Ground-state conditions that use the Hamiltonian: 6 electrons in 7 orbitals of [CH₃S···CH₃···H]⁻ with C1 1.85 Å from S and 3.25 Å from H10

The reacting complex [CH₃S···CH₃···H]⁻, with C1 1.85 Å from S and 3.25 Å from H10, in a straight line. We keep 6 electrons in 7 localized RHF/cc-pVDZ orbitals, and freeze the other 30. Filled in the mean field: 1 = sp(S), 2 = σ(C1–S), 3 = s(H10). Empty: 4 = σ*(C1–S), 5 = outer s(H10), 6 = outer hybrid(S), 7 = outer hybrid′(S). Outer orbitals lie beyond the valence shells.

H = Σ h_pq E_pq + ½ Σ (pq|rs)(E_pq E_rs − δ_qr E_ps), where E_pq = a_p†a_q + b_p†b_q, and a and b annihilate up and down electrons. Our bounds are for this finite model, defined by these rounded integrals, with h_pq = h_qp, (pq|rs) = (qp|rs) = (rs|pq) and all others zero. Repulsion integrals under 15 were replaced by their mean field. All energies are in millihartree.
h11 = −2026, h22 = −2097, h33 = −948, h44 = −1376, h55 = −354, h66 = −856, h77 = −931, h12 = −205, h13 = −4, h14 = 93, h16 = 217, h17 = −24, h23 = 9, h24 = 96, h25 = −22, h26 = −30, h27 = 173, h34 = 51, h35 = 132, h45 = −63, h46 = 41, h47 = 55, h56 = 5, h57 = 69, h67 = −28
(11|11) = 574, (11|22) = 365, (11|33) = 100, (11|44) = 355, (11|55) = 104, (11|66) = 492, (11|77) = 425, (22|22) = 599, (22|33) = 132, (22|44) = 511, (22|55) = 142, (22|66) = 316, (22|77) = 452, (33|33) = 481, (33|44) = 145, (33|55) = 494, (33|66) = 97, (33|77) = 116, (44|44) = 501, (44|55) = 155, (44|66) = 311, (44|77) = 394, (55|55) = 566, (55|66) = 101, (55|77) = 122, (66|66) = 450, (66|77) = 366, (77|77) = 441
(12|12) = 22, (14|14) = 38, (16|16) = 90, (17|17) = 34, (24|24) = 124, (27|27) = 76, (35|35) = 119, (47|47) = 43
(11|14) = 21, (11|16) = −131, (11|24) = −92, (11|26) = 15, (11|27) = −24, (11|34) = −19, (11|45) = 23, (11|46) = −17, (11|47) = −27, (11|57) = −15, (22|12) = 38, (22|14) = −57, (22|16) = −43, (22|24) = 18, (22|25) = 22, (22|27) = −124, (22|34) = −23, (22|45) = 38, (22|46) = −20, (22|47) = 70, (22|57) = −15, (22|67) = 19, (33|24) = 22, (33|34) = 33, (33|35) = −132, (33|45) = −34, (33|57) = 21, (44|12) = 18, (44|14) = −38, (44|16) = −46, (44|24) = 54, (44|25) = 20, (44|27) = −68, (44|34) = −21, (44|45) = 35, (44|46) = −22, (44|47) = 50, (55|24) = 24, (55|34) = 36, (55|35) = −184, (55|45) = −40, (55|57) = 26, (66|14) = 23, (66|16) = −103, (66|24) = −69, (66|34) = −16, (66|45) = 19, (66|47) = −25, (77|12) = 20, (77|16) = −59, (77|24) = −63, (77|27) = −80, (77|34) = −19, (77|45) = 25, (77|47) = 20
(12|14) = −26, (12|27) = −24, (12|47) = 19, (14|17) = −19, (14|27) = 28, (14|47) = −30, (16|24) = 28, (16|46) = 15, (24|27) = 22, (27|47) = −40, (34|35) = −17, (35|45) = 18

We want to raise a lower bound on the energy E of the lowest singlet by using that it is an eigenstate, and not just any state. The variational 2-RDM (two-electron reduced density matrix) lower bound, or bootstrap, is a semidefinite program. Its unknowns are the one- and two-body moments (expectation values), and it minimizes ⟨H⟩ under conditions that the true state meets. The moments that it finds, the minimizer, need not be those of any state. They can be taken real, and averaged over spin rotations. We start with the sum rules ⟨N⟩ = 6, ⟨E_pq N⟩ = 6⟨E_pq⟩ and ⟨S²⟩ = 0, and with ⟨O†O⟩ ≥ 0 for every O that removes two electrons (the P condition), adds two (Q) or moves one (G). We first tried the removal, attachment and spin-flip conditions below on top of P, Q and G, with thresholds just under the exact ones, and together they closed 12% of the gap. At each step we try further conditions, going on to larger ones, up to a limit, if none gains much. We shortlist them by their results, and from that list keep the cheapest that gains at least half as much as the best.

For orbital 1, say, α1 = a1†a1, β1 = b1†b1, α1′ = 1 − α1, n1 = E11, m1 = 2 − n1, S1 is its spin, and z1, s1 and d1 project on zero, single and double occupation. A configuration lists the number of electrons in each orbital. The upper bound comes from a trial state, here the lowest singlet eigenvector, at −6179.150. Its main configurations, with their weights rounded down, are 2220000 97.5%, 2022000 0.87%, 2200200 0.78%, 0220020 0.18%, 1121001 0.12%, 2020002 0.09%. Numbers are computed in floating point unless they are called proved. Proved bounds are rounded outwards. Unproved energies and gains can be off by 1 in their last digit, as we round them so that they add up. Working uses the printed numbers, an expectation value given without working uses the unrounded moments, and a 0 may be a small number rounded.

If O takes the state into sectors whose energies are all at least E + Δ, then ⟨O†[H, O]⟩ ≥ Δ⟨O†O⟩. With O a combination of single annihilators (removal) or creators (attachment), this is a matrix condition on the two-body moments, as in the extended Koopmans theorem. For spin flips, O is a combination of the a_p†b_q, and we add the same inequality for O†, which cancels the three-body terms.

We need proved thresholds Δ. The trial state proves E ≤ −6179.150, and P, Q and G prove these bounds on the neighbouring sectors, all rounded outwards.
Removing an electron gives a doublet, at least −6198.050. So removal energies are at least −6198.050 − (−6179.150) ≥ −19.
Adding an electron gives a doublet, at least −5750.537. So attachment energies are at least −5750.537 − (−6179.150) ≥ 428.
Flipping a spin gives a triplet, at least −5938.820. So spin-flip energies are at least −5938.820 − (−6179.150) ≥ 240.

Step 1. P, Q and G give −6180.974, which leaves a gap of 1.824. We show a few of the moments, rounded, in units of 10⁻⁴. We mostly pick ones that differ a lot from the trial state's, or that a test below depends on.
moment | meaning | trial state | minimizer
d6 | outer hybrid(S) doubly occupied | 19 | 24
m3 | holes in s(H10) | 177 | 208
m2m3 | holes in σ(C1–S) times holes in s(H10) | 4 | 117
m3n4 | holes in s(H10) times electrons in σ*(C1–S) | 20 | 132
S3·S6 | spin correlation of s(H10) and outer hybrid(S) | 0 | −8
E61² | a pair from sp(S) to outer hybrid(S) | −865 | −962
E72² | a pair from σ(C1–S) to outer hybrid′(S) | −606 | −727
Against the trial state, the minimizer changes the terms of H that move no electrons by +3.25. Among the others, it saves most on moving a pair from σ(C1–S) to outer hybrid′(S) (−0.93), then a pair from sp(S) to outer hybrid(S) (−0.87), then two electrons from sp(S) and σ(C1–S) to σ*(C1–S) and outer hybrid′(S) (−0.62).
With K = n4 + n5 + n6 + n7 electrons excited, ⟨K(K − 1)⟩/⟨K⟩ would be 1 for double excitations alone. It is 1.02 in the trial state and 1.85 in the minimizer, whose excitations come in larger bunches.

The largest Δ at which each condition holds in the trial state is −16 for removal, 454 for attachment and 298 for spin flips, and in the minimizer −16, 455 and 53. That leaves out the eigenvectors of the right-hand side's matrix with eigenvalues under 0.0001.

At each step we search separately for broken removal, attachment and spin-flip inequalities, and reserve up to two numbered tests for them in this step, and up to one in each later step, even if other kinds of test promise more. To find the other numbered tests, we scan thousands of simple inequalities at the minimizer, and pick a few that it breaks, favouring short ones with a large estimated gain.

(1) This tests the energy of flipping a spin in s(H10), with O = a3†b3. We write out the commutator's largest terms, with the moments as plain numbers, and add the others last.
⟨[O†, [H, O]]⟩ = ⟨184 E53n5 − (68/3) E54m3 + (136/3) E53E34 − 132 E53m3 − 23 E43m2 + (952/3) S3·S5 − 36 E43n5 + …⟩ = 184(0.0012) − (68/3)(−0.0079) + (136/3)(−0.0033) − 132(0.0007) − 23(−0.0016) + (952/3)(−0.0001) − 36(−0.0008) + 0 ≈ 0.19
⟨O†O + OO†⟩ = ⟨m3 − 2 z3⟩ = 0.0026
With Δ = 240, ⟨[O†, [H, O]]⟩ − Δ⟨O†O + OO†⟩ = 0.19 − 240(0.0026) ≈ −0.43, which is impossible. The trial state gives 0.04.

(2) The spin of outer hybrid(S) can't pair fully with sp(S) and s(H10) at once. They have spin j ≤ 1, and its product with a spin ½ is at least −(j + 1)/2. So S6·(S1 + S3) ≥ −s6.
⟨s6 + S1·S6 + S3·S6⟩ = 10 + (−5) + (−8) = −3, which is impossible. The trial state gives 1.7. Mixing in 3/4.7 ≈ 64% of the trial state would repair it, so alone it can close at most that much of the gap.

Erdahl's T1 condition is ⟨O†O + OO†⟩ ≥ 0 for any sum O of products of three annihilators. The three-body terms cancel. Braces limit O to some orbitals. Three sets in braces give the orbitals for each of O's three factors. We can ask that a few orbitals have a positive reduced density matrix, with only the electron numbers and spins that the other orbitals can complete. Its higher moments are new unknowns, shared with any other condition on those orbitals.
A condition's cost is its number of Lagrange multipliers: one for an equation or inequality, and r(r + 1)/2 for each spin block with r rows, which makes 3724 for P, Q and G. Its least eigenvalue is that of its matrix at the current minimizer, in the moments' units, with a row for each distinct product of operators. Its gain is the rise in the bound when we add it and solve again. A density matrix has a row for each allowed state. Higher moments are chosen to make the least eigenvalue as large as possible, even where kept conditions share them.
To search for good orbitals for a type of condition, we estimate the gains of many choices, solve with up to three of the most promising, and list the best. Other candidates may just take the orbitals of a numbered test. In all we solve with 11 conditions, and list 8.
condition | cost | least eigenvalue | gain
(1) alone | 1 | – | 0.138
(2) alone | 1 | – | 0.005
removal energies ≥ −19 | 28 | – | 0.000
attachment energies ≥ 428 | 28 | – | 0.000
density matrix of {1,3,6} | 105 | −0.67 | 0.072
T1 on {1,2,4,7} | 220 | −6.8 | 0.241
T1 on {1,2}{4,6,7}{1,2,4,6} | 451 | −10 | 0.643
spin-flip energies ≥ 240 | 1225 | – | 0.188
We keep T1 on {1,2}{4,6,7}{1,2,4,6}, and the gap falls to 1.181.

Step 2. The unit is now 10⁻⁵.
moment | meaning | trial state | minimizer
d7 | outer hybrid′(S) doubly occupied | 125 | 174
m2m3 | holes in σ(C1–S) times holes in s(H10) | 37 | 1247
m2n5 | holes in σ(C1–S) times electrons in outer s(H10) | 39 | 1099
m3n4 | holes in s(H10) times electrons in σ*(C1–S) | 197 | 1150
E61² | a pair from sp(S) to outer hybrid(S) | −8653 | −9314
⟨K(K − 1)⟩/⟨K⟩ is 1.90, against 1.02 in the trial state.

T2 is like T1, but for products of a creator followed by two annihilators.
(3) This tests the amplitude for moving an electron from sp(S) to σ(C1–S) with the T2 operators u = b7†a2a7, v = b7†a1a7 and w = b4†a1a7, writing (u,v) for ⟨u†v + vu†⟩.
(u,u) = ⟨α2α7β7′ + α2′α7′β7⟩ = ⟨½ n7 − d7 + ⅔ S2·S7⟩ = ½(483) − 174 + ⅔(−89) ≈ 8.2
(v,v) = ⟨α1α7β7′ + α1′α7′β7⟩ = ⟨½ n7 − d7 + ⅔ S1·S7⟩ = ½(483) − 174 + ⅔(16) ≈ 78
(w,w) = ⟨α1β4′α7 + α1′β4α7′⟩ = ⟨½ n7 + ¼ m1n4 − ¼ m1n7 − ¼ n4n7 + ⅓ S1·S4 + ⅓ S1·S7 + ⅓ S4·S7⟩ = ½(483) + ¼(1026) − ¼(556) − ¼(323) + ⅓(−90) + ⅓(16) + ⅓(−59) ≈ 234
(u,v) = ⟨a2†a1α7 − a2†a1β7⟩ = ⟨−⅙ E21n7 − ⅓ E71E27⟩ = −⅙(150) − ⅓(−178) ≈ 34
(u,w) = ⟨−a1†b7†b4a2⟩ = ⟨−⅓ E12E74 − ⅙ E72E14⟩ = −⅓(−278) − ⅙(392) ≈ 27.3
(v,w) = ⟨b7†b4α1′ − b7†b4α7⟩ = ⟨−½ E74n7 + ⅓ E74m1 − ⅙ E71E14⟩ = −½(−47) + ⅓(−353) − ⅙(−118) = −74.5
For O = 4u − 2v − w, (O,O) = 16(8.2) + 4(78) + 234 − 16(34) − 8(27.3) + 4(−74.5) ≈ −383, which is impossible. The trial state gives 115. So alone it can close at most 383/498 ≈ 77% of the gap.

(4) An odd number of electrons in s(H10), σ*(C1–S) and outer s(H10) leaves a net spin. With Y = m3 − n4 − n5 + 1 and T = S3 + S4 + S5, Y + 2Tz is odd, so its square is at least 1, and averaging over rotations gives 3Y² + 4T² ≥ 3.
⟨Y²⟩ = ⟨1 + 3 m3 − n4 − n5 + 2 z3 + 2 d4 + 2 d5 − 2 m3n4 − 2 m3n5 + 2 n4n5⟩ = 100000 + 3(1923) − 2522 − 1738 + 2(910) + 2(1079) + 2(821) − 2(1150) − 2(3456) + 2(803) = 99523
⟨T²⟩ = ⟨¾ s3 + ¾ s4 + ¾ s5 + 2 S3·S4 + 2 S3·S5 + 2 S4·S5⟩ = ¾(102) + ¾(364) + ¾(96) + 2(−63) + 2(−7) + 2(−66) = 149.5
⟨3Y² + 4T² − 3⟩ = 3(99523) + 4(149.5) − 300000 = −833, which is impossible. The trial state gives 5.5.

The stability condition is ⟨[O†, [H, O]]⟩ ≥ 0 for every combination O of the E_pq, which keeps N and S and so can't lower the energy.
We solve with 22 conditions, and list 12. From a long list like this one we also drop some at random, but never the best of all.
condition | cost | least eigenvalue | gain
(3) alone | 1 | – | 0.014
(4) alone | 1 | – | 0.046
attachment energies ≥ 428 | 28 | – | 0.000
removal energies ≥ −19 | 28 | – | 0.000
T2 on {4,7}†{7}{1,2} | 46 | −20 | 0.015
density matrix of {3,4,5} | 105 | −9.4 | 0.153
T1 on {1,2,4,7} | 220 | −41 | 0.097
T1 on {3}{2,4,5}{1,2,3,4,7} | 321 | −87 | 0.169
density matrices of {1,2,7}, {2,4,5}, {2,4,7} and {4,5,7} | 420 | −8.4 | 0.376
T1 on {1,2,4,6,7} | 875 | −58 | 0.380
stability condition | 1225 | – | 0.000
spin-flip energies ≥ 240 | 1225 | – | 0.033
We keep the density matrices of {1,2,7}, {2,4,5}, {2,4,7} and {4,5,7}, and the gap falls to 0.805.

Step 3. The unit is now 10⁻⁴.
moment | meaning | trial state | minimizer
m1m3 | holes in sp(S) times holes in s(H10) | 2 | 85
m1n5 | holes in sp(S) times electrons in outer s(H10) | 2 | 66
m3n6 | holes in s(H10) times electrons in outer hybrid(S) | 1 | 81
E41² | a pair from sp(S) to σ*(C1–S) | −513 | −607
E61² | a pair from sp(S) to outer hybrid(S) | −865 | −904
⟨K(K − 1)⟩/⟨K⟩ is 1.64, against 1.02 in the trial state.

We solve with 9 conditions, and list 5.
condition | cost | least eigenvalue | gain
attachment energies ≥ 428 | 28 | – | 0.000
removal energies ≥ −19 | 28 | – | 0.000
T1 on {1,2,4,6,7} | 875 | −5.0 | 0.209
T1 on {3,4,6}{1,2,3,5}{1,2,3,5} | 1110 | −9.1 | 0.089
spin-flip energies ≥ 240 | 1225 | – | 0.023
We keep T1 on {1,2,4,6,7}, and the gap falls to 0.596.

Step 4.
moment | meaning | trial state | minimizer
m1m3 | holes in sp(S) times holes in s(H10) | 2 | 86
m3n6 | holes in s(H10) times electrons in outer hybrid(S) | 1 | 83
n5n6 | electrons in outer s(H10) times electrons in outer hybrid(S) | 1 | 72
E53² | a pair from s(H10) to outer s(H10) | −1780 | −1792
E61² | a pair from sp(S) to outer hybrid(S) | −865 | −894
Against the trial state, the minimizer changes the terms of H that move no electrons by +1.44. Among the others, it saves most on moving a pair from sp(S) to outer hybrid(S) (−0.26), then a pair from sp(S) to σ*(C1–S) (−0.19), then two electrons from sp(S) and σ(C1–S) to σ*(C1–S) and outer hybrid(S) (−0.18).
⟨K(K − 1)⟩/⟨K⟩ is 1.62, against 1.02 in the trial state.

(5) This tests the amplitude for moving a pair from s(H10) to outer s(H10) with the T2 operators u = b6†a5b5 and v = b6†a3b3.
(u,u) = ⟨α5β5β6′ + α5′β5′β6⟩ = ⟨½ n6 + d5 − ½ n5n6⟩ = ½(48) + 82 − ½(72) = 70
(v,v) = ⟨α3β3β6′ + α3′β3′β6⟩ = ⟨1 − m3 − ½ n6 + z3 + ½ m3n6⟩ = 10000 − 190 − ½(48) + 91 + ½(83) = 9918.5
(u,v) = ⟨a5†b5†b3a3⟩ = ⟨½ E53²⟩ = ½(−1792) = −896
For O = 11u + v, (O,O) = 121(70) + 9918.5 + 22(−896) = −1323.5, which is impossible. The trial state gives 2649.

T2′ extends T2 by letting each of its two squares add its own single annihilators, on any of the same orbitals, to O.
We solve with 16 conditions, and list 10.
condition | cost | least eigenvalue | gain
attachment energies ≥ 428 | 28 | – | 0.000
removal energies ≥ −19 | 28 | – | 0.000
density matrix of {3,5,6} | 105 | −1.3 | 0.010
(5) for every choice of orbitals | 210 | – | 0.002
T1 on {2,3,4,5} | 220 | −5.7 | 0.037
T1 on {3,5}{1,2,4,5}{2,3,4,7} | 1126 | −7.6 | 0.098
spin-flip energies ≥ 240 | 1225 | – | 0.010
density matrices of {1,2,4,6} and {1,2,6,7} | 1804 | −0.12 | 0.382
T1 on {1,2,3,4,5,7} | 2695 | −9.6 | 0.190
T2′ on {1,2,3}†{3,4,5}{1,2,3,5} | 2863 | −23 | 0.064
We keep the density matrices of {1,2,4,6} and {1,2,6,7}, and the gap falls to 0.214.

Step 5. The unit is now 10⁻⁵.
moment | meaning | trial state | minimizer
m1n6 | holes in sp(S) times electrons in outer hybrid(S) | 825 | 842
m3n6 | holes in s(H10) times electrons in outer hybrid(S) | 8 | 787
n5n6 | electrons in outer s(H10) times electrons in outer hybrid(S) | 8 | 779
E75 | an electron from outer s(H10) to outer hybrid′(S) | −21 | −58
E53² | a pair from s(H10) to outer s(H10) | −17799 | −17874
⟨K(K − 1)⟩/⟨K⟩ is 1.45, against 1.02 in the trial state.

(6) This tests the spins and occupations of sp(S), outer s(H10) and outer hybrid(S) with the T2 operators u = b5†a1b6 and v = b5†b1a6.
(u,u) = ⟨α1β5′β6 + α1′β5β6′⟩ = ⟨½ n6 + ¼ m1n5 − ¼ m1n6 − ¼ n5n6 + ⅓ S1·S5 − ⅓ S1·S6 − ⅓ S5·S6⟩ = ½(459) + ¼(573) − ¼(842) − ¼(779) + ⅓(7) − ⅓(−51) − ⅓(−1) ≈ −12.8, which is already impossible
(v,v) = ⟨β1β5′α6 + β1′β5α6′⟩ = ⟨½ n6 + ¼ m1n5 − ¼ m1n6 − ¼ n5n6 − ⅓ S1·S5 − ⅓ S1·S6 + ⅓ S5·S6⟩ = ½(459) + ¼(573) − ¼(842) − ¼(779) − ⅓(7) − ⅓(−51) + ⅓(−1) ≈ −18.2, which is already impossible
(u,v) = ⟨−a1†b6†b1a6⟩ = ⟨⅔ S1·S6⟩ = ⅔(−51) = −34
For O = u + v, (O,O) = −12.8 + (−18.2) + 2(−34) = −99, which is impossible. The trial state gives 7.2.

We solve with 10 conditions, and list 7.
condition | cost | least eigenvalue | gain
T2 on {5}†{1}{6} | 4 | −54 | 0.003
removal energies ≥ −19 | 28 | – | 0.000
attachment energies ≥ 428 | 28 | – | 0.000
density matrix of {1,5,6} | 105 | −8.5 | 0.012
spin-flip energies ≥ 240 | 1225 | – | 0.000
T1 on {1,2,3,4,5,7} | 2695 | −59 | 0.071
T1 on {2,3,7}{1,2,4,5}{2,3,5,6,7} | 2934 | −73 | 0.038
We keep T1 on {1,2,3,4,5,7}, and the gap falls to 0.143.

How much does the threshold matter? The least spin-flip energy, from the sectors' lowest eigenvalues, is 278.5. We impose the spin-flip condition with several thresholds, valid or not.
Δ | bound at the start | with our other additions
140 | −6180.879 | −6179.293
240 | −6180.786 | −6179.293
303 | −6180.741 | −6179.285
348 | −6159.419 | −6139.075
398 | over 100 above the trial state | over 100 above the trial state
From Δ = 348 on, a result lies above the trial state's −6179.150. So a threshold that is only guessed can give a false bound.

Our five additions cost 6245. Leaving out each addition in turn would lose 0.000, 0.008, 0.011, 0.263 and 0.071. So T1 on {1,2}{4,6,7}{1,2,4,6} could now be dropped. For comparison, P, Q and G leave 1.824 alone, or 0.006 with all of T2′.

For the conditions that we kept, the Lagrange multipliers write H as a constant plus terms with nonnegative expectation values (a sum-of-squares certificate, too long to print). Rounding them and the trial state, checking in exact arithmetic and rounding the result outwards proves −6179.294 ≤ E ≤ −6179.150.
Evaluating the certificate in the trial state shows where the remaining gap is, rounded so as to add up: 0.016 in P, 0.007 in Q, 0.049 in G, 0.013 in the density matrices of {1,2,7}, {2,4,5}, {2,4,7} and {4,5,7}, 0.015 in T1 on {1,2,4,6,7}, 0.011 in the density matrices of {1,2,4,6} and {1,2,6,7} and 0.032 in T1 on {1,2,3,4,5,7}. The other condition has under 0.001.